Exact dimer ground states of a spin-(½, ½, 3/2, 3/2) chain with two dimers per cell

Each cell n ∈ ℤ has spins aₙ, bₙ, cₙ and dₙ of lengths ½, ½, 3/2 and 3/2 (ħ = 1), in that order. With Tₙ = aₙ + bₙ and Uₙ = cₙ + dₙ,

H = D + λV, D = Σₙ [0.5 Tₙ² + Uₙ²], V = Σₙ [dₙ·Tₙ₊₁ + 2 bₙ·Uₙ − dₙ₊₁·Uₙ].

Singlets on these dimers have energy 0. Bracket the range −λ₋ ≤ λ ≤ λ₊ in which no state is lower.

Bounds are rounded outwards (lower ones down, upper ones up), but values after ≈ are rounded to the nearest. Percentages come from the printed bounds.

If C is a spin, or a sum of spins, outside a dimer of total spin T, and has length at most ℓ, then −r T²/2 ≤ C·T ≤ ℓ T²/2, with r = 1 for ℓ = ½ and ℓ + 1 otherwise, the triplet being the worst case. H ≥ 0 as long as each dimer's term in D pays for its terms in λV.

For λ > 0, the terms of V, grouped by dimer, obey dₙ₋₁·Tₙ ≥ −(5/2) Tₙ²/2 and 2 bₙ·Uₙ − dₙ₊₁·Uₙ ≥ −(2 + 3/2) Uₙ²/2, so λ₊ ≥ 2/5.

Any state with ⟨λV⟩ < 0 wins once |λ| > ⟨D⟩/|⟨V⟩|. Trial states that gained little or nothing are left out. As a product state that repeats every two cells, couple c₁ + a₂ (spin 2) with d₁ to total spin ½, pointing down, so that ⟨c₁·d₁⟩ = −27/8, ⟨d₁·a₂⟩ = −9/8, ⟨cᶻ₁⟩ = −3/4, ⟨aᶻ₂⟩ = −1/4 and ⟨dᶻ₁⟩ = 1/2; likewise c₂ + a₃ with d₂, pointing up; point b₁ up and b₂ down. Per cell this has ⟨D⟩ = 13/8 and ⟨V⟩ = −7/4, so λ₊ ≤ 13/14 ≈ 0.9286. The best state of a finite run, with singlets elsewhere, gives λ₊ ≤ 0.8440 on a₁…b₂ (total spin 1) and 0.7615 on a₁…d₂ (1). Matrix-product states of bond dimension χ give λ₊ ≤ 2.8207/3.7540 ≤ 0.7514 (χ = 4), 2.2056/3.1640 ≤ 0.6971 (χ = 8), 1.9433/2.8747 ≤ 0.6761 (χ = 16) and 1.9681/2.9305 ≤ 0.6716 (χ = 32). Sharing each term among its copies in a cluster, equally or optimally, gives these lower bounds on λ₊:

best cluster tried of each length | equal shares | optimized | short of 0.6716 by | time
c₁…d₂ | 0.5869 | 0.589 | 12% | 0.07 s
b₁…d₂ | 0.545 | 0.620 | 7.7% | 0.2 s
b₁…a₃ | 0.545 | 0.620 | 7.7% | 0.7 s
b₁…b₃ | 0.548 | 0.626 | 6.8% | 3 s

So 0.626 ≤ λ₊ ≤ 0.6716. The lower bound comes from the row b₁…b₃, and the upper from the state with χ = 32, by separate certificates that are not printed.

For λ < 0, the terms of −V, grouped by dimer, obey −dₙ₋₁·Tₙ ≥ −(3/2) Tₙ²/2 and dₙ₊₁·Uₙ − 2 bₙ·Uₙ ≥ −(5/2 + 1) Uₙ²/2, so λ₋ ≥ 4/7.

As a product state that repeats every cell, couple d₁ + a₂ (spin 2) with c₁ to total spin ½, pointing up, so that ⟨c₁·d₁⟩ = −27/8, ⟨c₁·a₂⟩ = −9/8, ⟨dᶻ₁⟩ = 3/4, ⟨aᶻ₂⟩ = 1/4 and ⟨cᶻ₁⟩ = −1/2; point b₁ up. Per cell this has ⟨D⟩ = 13/8 and ⟨V⟩ = 19/16, so λ₋ ≤ 26/19 ≈ 1.3684. Finite runs give λ₋ ≤ 1.1712 on c₁…b₂ (total spin 1), 1.0446 on c₁…d₂ (1) and 0.9486 on a₁…d₂ (1). Matrix-product states give λ₋ ≤ 3.4786/3.8103 ≤ 0.913 (χ = 4), 2.6251/3.1063 ≤ 0.8451 (χ = 8), 2.2276/2.6996 ≤ 0.8252 (χ = 16) and 2.2551/2.7611 ≤ 0.8168 (χ = 32). Clusters give these lower bounds on λ₋:

best cluster tried of each length | equal shares | optimized | short of 0.8168 by | time
c₁…d₂ | 0.669 | 0.694 | 15% | 0.08 s
b₁…d₂ | 0.601 | 0.697 | 15% | 0.2 s
a₁…d₂ | 0.507 | 0.700 | 14% | 0.8 s
a₁…a₃ | 0.507 | 0.700 | 14% | 4 s

So 0.7 ≤ λ₋ ≤ 0.8168. The lower bound comes from the row a₁…d₂, and the upper from the state with χ = 32, by separate certificates that are not printed.